Slowest relaxation of partner exchange among dimers of three kinds of atom

N particles react by
A + C ⇌ 2B, k = 1 forward, 3 back
A + E ⇌ B + D, k = 2 forward, 3 back
A + F ⇌ 2D, k = 4 forward, 3 back
B + E ⇌ C + D, k = 2 forward, 1 back
B + F ⇌ D + E, k = 2 forward, 1 back
C + F ⇌ 2E, k = 1 forward, 1 back
at rates k·nn′/N, or k·n(n − 1)/N for like reactants. Bound the master equation's least nonzero decay rate Δ, over all compositions, as N → ∞.

All bounds are rounded outwards (lower ones down, upper ones up). The percentage width comes from the printed bounds.

Write dp/dt = −Hp/N. Detailed balance holds at A:B:C:D:E:F = 1:1:3:2:3:3, so H is similar to a sum of positive terms hᵢⱼ, one for each pair of particles. It conserves n(B) + 2n(C) + n(E) and n(B) + 2n(C) − n(D) − 2n(F). Two particles: H = [[1,−6], [−1,6]] on AC,BB; H = [[2,−3], [−2,3]] on AE,BD; H = [[4,−6], [−4,6]] on AF,DD; H = [[2,−1], [−2,1]] on BE,CD; H = [[2,−1], [−2,1]] on BF,DE; H = [[1,−2], [−1,2]] on CF,EE; and H = 0 on any other pair. So a pair term has norm 10.

Upper bounds. The fractions obey a′ = −ac − 2ae − 4af + 3b² + 3bd + 3d², b′ = 2ac + 2ae − 6b² − 3bd − 2be − 2bf + cd + de, c′ = −ac + 3b² + 2be − cd − cf + e², d′ = 2ae + 8af − 3bd + 2be + 2bf − cd − 6d² − de, e′ = −2ae + 3bd − 2be + 2bf + cd + 2cf − de − 2e², f′ = −4af − 2bf − cf + 3d² + de + e². Near an equilibrium, linear observables are eigenfunctions up to an error of order 1/√N, so each nonzero eigenvalue x of the linearized dynamics is at least Δ. Among the species present, its matrix is minus the Jacobian. For absent species it is instead minus the rate matrix of one such particle in that background, which counts as lost when a reaction leaves two of them. A search for equilibria with low x gave these examples. By composition A:B:C:D:E:F,
1:0:0:0:0:0 has [[0,0,0,0,0,0], [0,0,0,0,0,0], [0,0,1,0,0,0], [0,0,0,0,0,0], [0,0,0,0,2,0], [0,0,0,0,0,4]], x³(x − 1)(x − 2)(x − 4) = 0, so Δ ≤ 1.
0:0:1:0:0:0 has [[1,0,0,0,0,0], [0,0,0,0,0,0], [0,0,0,0,0,0], [0,0,0,1,0,0], [0,0,0,0,0,0], [0,0,0,0,0,1]], x³(x − 1)³ = 0, so Δ ≤ 1.
0:0:0:0:0:1 has [[4,0,0,0,0,0], [0,2,0,0,0,0], [0,0,1,0,0,0], [0,0,0,0,0,0], [0,0,0,0,0,0], [0,0,0,0,0,0]], x³(x − 1)(x − 2)(x − 4) = 0, so Δ ≤ 1.
1:6:108:0:0:0 has [[108,−36,1,0,0,0], [−216,72,−2,0,0,0], [108,−36,1,0,0,0], [0,0,0,126,−14,0], [0,0,0,−126,14,0], [0,0,0,0,0,124]]/115, x³(115x − 124)(23x − 28)(115x − 181) = 0, so Δ ≤ 124/115.
1:0:0:2:0:3 has [[6,0,0,−6,0,2], [0,6,0,0,−2,0], [0,0,3,0,0,0], [−12,0,0,12,0,−4], [0,−6,0,0,2,0], [6,0,0,−6,0,2]]/3, x³(x − 1)(3x − 8)(3x − 20) = 0, so Δ ≤ 1.
48:4:1:384:48:2304 has [[9313,−1176,48,−2316,96,192], [−98,5904,−480,−37,−472,8], [1,−120,2736,1,−104,1], [−18528,−3552,384,4669,280,−392], [96,−5664,−4992,35,680,−10], [9216,4608,2304,−2352,−480,201]]/2789, so Δ ≤ 1.057.

Lower bounds. H² sums products of pair terms that coincide (≥ 0), share one particle (T) or are disjoint (R ≥ 0). If T + tR ≥ κH for n particles and some fixed t, averaging over the n-subsets of N particles gives T + tR(n − 3)/(N − 3) ≥ κH(N − 2)/(n − 2). For large N the left side is at most H², so Δ ≥ κ/(n − 2). For n = 3, κ is the least generalized eigenvalue away from the zero mode. On the classes of connected states on which H acts, leaving out repeated spectra:
AAC,ABB: H = [[2,−6], [−2,6]], T = [[2,−6], [−2,6]], κ = 1
AAE,ABD: H = [[4,−3], [−4,3]], T = [[8,−6], [−8,6]], κ = 2
AAF,ADD: H = [[8,−6], [−8,6]], T = [[32,−24], [−32,24]], κ = 4
ABC,BBB: H = [[1,−18], [−1,18]], T = [[12,−216], [−12,216]], κ = 12
ABE,ACD,BBD: H = [[4,−1,−6], [−2,2,−6], [−2,−1,12]], T = [[14,3,−60], [6,2,−30], [−20,−5,90]], 3κ² − 24κ + 5 = 0, κ = (12 − √129)/3
ABF,ADE,BDD: H = [[6,−1,−6], [−2,3,−6], [−4,−2,12]], T = [[16,6,−42], [12,10,−48], [−28,−16,90]], 4κ² − 33κ + 22 = 0, κ = (33 − √737)/8
ACE,BBE,BCD: H = [[3,−6,−3], [−1,10,−1], [−2,−4,4]], T = [[4,−24,0], [−4,56,−8], [0,−32,8]], 3κ² − 20κ + 16 = 0, κ = (10 − 2√13)/3
ACF,AEE,BBF,BDE,CDD: H = [[6,−2,−6,0,−6], [−1,6,0,−3,0], [−1,0,10,−1,0], [0,−4,−4,6,−2], [−4,0,0,−2,8]], T = [[18,−18,−54,24,−24], [−9,24,18,−21,12], [−9,6,56,−13,8], [16,−28,−52,32,−22], [−16,16,32,−22,26]], 31κ⁴ − 423κ³ + 1614κ² − 1929κ + 531 = 0, κ = 0.3898
AEF,BDF,DDE: H = [[6,−3,−6], [−2,5,−2], [−4,−2,8]], T = [[16,−6,−18], [−4,14,−8], [−12,−8,26]], (2κ − 5)(3κ − 10) = 0, κ = 5/2
BCF,BEE,CDE: H = [[3,−2,−1], [−1,6,−1], [−2,−4,2]], T = [[4,−8,0], [−4,24,−4], [0,−16,4]], (κ − 1)(κ − 4) = 0, κ = 1
BEF,CDF,DEE: H = [[4,−1,−2], [−2,2,−2], [−2,−1,4]], T = [[10,−1,−8], [−2,2,−2], [−8,−1,10]], (κ − 1)(κ − 3) = 0, κ = 1
So Δ ≥ 0.214.
For n = 4, t = 1, κ is the least generalized eigenvalue away from the zero mode. On the worst classes of connected states on which H acts, leaving out repeated spectra:
AABE,AACD,ABBD: H = [[6,−1,−6], [−2,3,−6], [−4,−2,12]], T + R = [[36,6,−72], [12,6,−36], [−48,−12,108]], 2κ² − 21κ + 18 = 0, κ = (21 − 3√33)/4
AACF,AAEE,ABBF,ABDE,ACDD,BBDD: H = [[11,−2,−6,0,−6,0], [−1,10,0,−3,0,0], [−2,0,14,−1,0,−6], [0,−8,−4,8,−2,−12], [−8,0,0,−2,9,−6], [0,0,−4,−2,−1,24]], T + R = [[86,−36,−108,24,−60,72], [−18,80,18,−39,12,36], [−36,12,142,−7,20,−156], [32,−104,−28,86,−16,−288], [−80,32,80,−16,66,−132], [16,16,−104,−48,−22,468]], 591κ⁵ − 26691κ⁴ + 415688κ³ − 2727916κ² + 7264688κ − 5219744 = 0, κ = 1.105
ABEF,ACDF,ADEE,BBDF,BDDE,CDDD: H = [[10,−1,−2,−6,−6,0], [−2,7,−2,−6,0,−18], [−2,−1,8,0,−6,0], [−2,−1,0,16,−2,0], [−4,0,−4,−4,16,−3], [0,−4,0,0,−2,21]], T + R = [[80,−6,−4,−96,−72,36], [−12,78,−20,−84,72,−324], [−4,−10,62,42,−102,36], [−32,−14,14,198,−46,24], [−48,24,−68,−92,216,−102], [16,−72,16,32,−68,330]], κ = 1.489
So Δ ≥ 0.470.

Lower bounds on Δ as n grows. Knabe's version uses only the n-particle gap ε and the pair term's norm, and the other columns are κ/(n − 2):
n | largest matrix | gap ε of H ≥ | Knabe (ε − 10)/(n − 2) | t = 0 | t = 1 | t = 100 | seconds
3 | 5 | 3.935 | none | 0.214 | 0.214 | 0.214 | 0.1
4 | 6 | 4.985 | none | 0.470 | 0.470 | 0.470 | 0.2
5 | 9 | 5.998 | none | 0.570 | 0.616 | 0.616 | 0.4
7 | 18 | 8 | none | 0.704 | 0.734 | 0.767 | 0.8
10 | 40 | 11 | 1/8 | 0.796 | 0.824 | 0.844 | 2

So 0.844 ≤ Δ ≤ 1, a width of 16% of the upper bound. A worst state (uncertified) at n = 10, t = 100 has mean composition 71:4:7:14:3:1%, against 100:0:0:0:0:0% for the nearest tied best equilibrium above.